The magnetization curve of the spin-(1, ½, ½) Heisenberg period-three chain

Each cell n ∈ ℤ has spins aₙ, bₙ and cₙ of lengths 1, ½ and ½ (ħ = 1), and

H = H₀ − h Sᶻ_total, with H₀ = Σₙ [aₙ·bₙ − 0.75 bₙ·cₙ + 2 cₙ·aₙ₊₁].

Bound M, the ground state's Sᶻ per cell, for h ≥ 0.

Bounds on energies, M and h are rounded outwards (lower ones down, upper ones up). Widths come from the printed bounds.

Let e(h) be the ground-state energy per cell. At h = 3, the translates of

K = a₂·b₂ − 0.75 b₂·c₂ + 1.1 c₁·a₂ + 0.9 c₂·a₃ − 2 aᶻ₂ − aᶻ₃ − 3 bᶻ₂ − 1.8 cᶻ₁ − 1.2 cᶻ₂

add up to H. The lowest sectors of K begin at −3.972 for total Sᶻ = ½ (18 states), −4.8136 for 3/2 (12), −4.794 for 5/2 (5) and −4.6875 for 7/2 (1). So e(3) ≥ −4.8136.

Below, L ≤ e comes in the same way from clusters of up to eight spins, with the best added operator that cancels between translates. These are separate certificates, which are not printed, and L(3) = −4.80706 improves on the bound from K. A matrix-product state with ⟨H₀⟩ ≤ ε and magnetization m (both rounded safely) gives e ≤ U = ε − hm, rounded up. Reversing all spins shows that M ≥ 0 for h > 0. A ground state at h is a trial state at h′, so (h′ − h)M ≤ U(h) − L(h′), and the best h′ on each side gives the last column. A cluster certificate proves M = 2 for h > 3.204.

h | ε | m | U | L | proved M
0 | −3.02602 | 0 | −3.02602 | −3.02648 | within ±0.00046
0.25 | −3.02602 | 0 | −3.02602 | −3.02648 | 0 to 0.00062
0.5 | −3.02602 | 0 | −3.02602 | −3.02648 | 0 to 0.00092
0.75 | −3.02602 | 0 | −3.02602 | −3.02648 | 0 to 0.0019
1 | −3.02602 | 0 | −3.02602 | −3.02648 | 0 to 0.33
1.25 | −2.4173 | 0.545 | −3.0985 | −3.1072 | 0.28 to 0.84
1.5 | −1.80678 | 1 | −3.30678 | −3.30707 | 0.79 to 1.01
1.75 | −1.80678 | 1 | −3.55678 | −3.55703 | 0.9988 to 1.0003
2 | −1.80678 | 1 | −3.80678 | −3.80703 | 0.99942 to 1.00028
2.25 | −1.80678 | 1 | −4.05678 | −4.05703 | 0.99961 to 1.00038
2.5 | −1.80678 | 1 | −4.30678 | −4.30703 | 0.99971 to 1.00056
2.75 | −1.80678 | 1 | −4.55678 | −4.55703 | 0.9997 to 1.0012
3 | −1.80678 | 1 | −4.80678 | −4.80706 | 0.99 to 1.53
3.25 | 1.3125 | 2 | −5.1875 | −5.1875 | 2

The trial energy −3.02602 exceeds L(1) by at most 0.00046, so M ≤ 0.00046/(1 − h) below 1. For 0 < h ≤ 0.75, this keeps M within 0 to 0.0019. The trial state at h = 0 has, averaged over n, ⟨aₙ·bₙ⟩ = −0.990, ⟨bₙ·cₙ⟩ = 0.066 and ⟨cₙ·aₙ₊₁⟩ = −0.993.

The trial energy −1.80678 − h exceeds L(1.5) by at most 0.00029 and L(3) by at most 0.00028, so 1 − 0.00029/(h − 1.5) ≤ M ≤ 1 + 0.00028/(3 − h) in between. For 1.875 ≤ h ≤ 2.625, this keeps M within 0.9992 to 1.0008, where 1 is 1/2 of saturation. The trial state at h = 1.5 has, averaged over n, ⟨aᶻₙ⟩ = 0.527, ⟨bᶻₙ⟩ = 0.441, ⟨cᶻₙ⟩ = 0.033, ⟨aₙ·bₙ⟩ = −0.015, ⟨bₙ·cₙ⟩ = 0.075 and ⟨cₙ·aₙ₊₁⟩ = −0.868.

At h = 2.25, the rows 1.5 and 3 give (−3.30707 + 4.05678)/0.75 ≤ M ≤ (−4.05678 + 4.80706)/0.75. That interval depends on the cluster (a run of sites in the order a₁, b₁, c₁, a₂, …) as follows.

best of up to three clusters of each length, by the sum of both L | L(1.5) | L(3) | M(2.25) | width, as a part of saturation | time
c₁…c₂ | −3.361 | −4.83 | 0.92 to 1.04 | 6.0% | 0.1 s
a₁…b₂ | −3.3131 | −4.825 | 0.991 to 1.025 | 1.7% | 0.2 s
c₁…b₃ | −3.3111 | −4.8106 | 0.994 to 1.006 | 0.60% | 0.3 s
c₁…c₃ | −3.3079 | −4.80728 | 0.9985 to 1.0007 | 0.11% | 0.5 s
first table (up to 8 spins) | −3.30707 | −4.80706 | 0.99961 to 1.00038 | 0.039% | 5 s

The rounded table can't prove an exactly flat plateau, but it limits how wide one can be. A state of magnetization M has ⟨H₀⟩ ≥ L + hM for every row of the first table. To be a ground state it must lie at or below every trial energy, which is possible only between the fields listed here for chosen values of M.

M | ⟨H₀⟩ ≥ | lowest h | highest h
0 | −3.02648 | 0 | (−2.4173 + 3.02648)/0.545 ≤ 1.12
1 | −1.80703 | (−1.80703 + 2.4173)/(1 − 0.545) ≥ 1.34 | (1.3125 + 1.80703)/(2 − 1) ≤ 3.12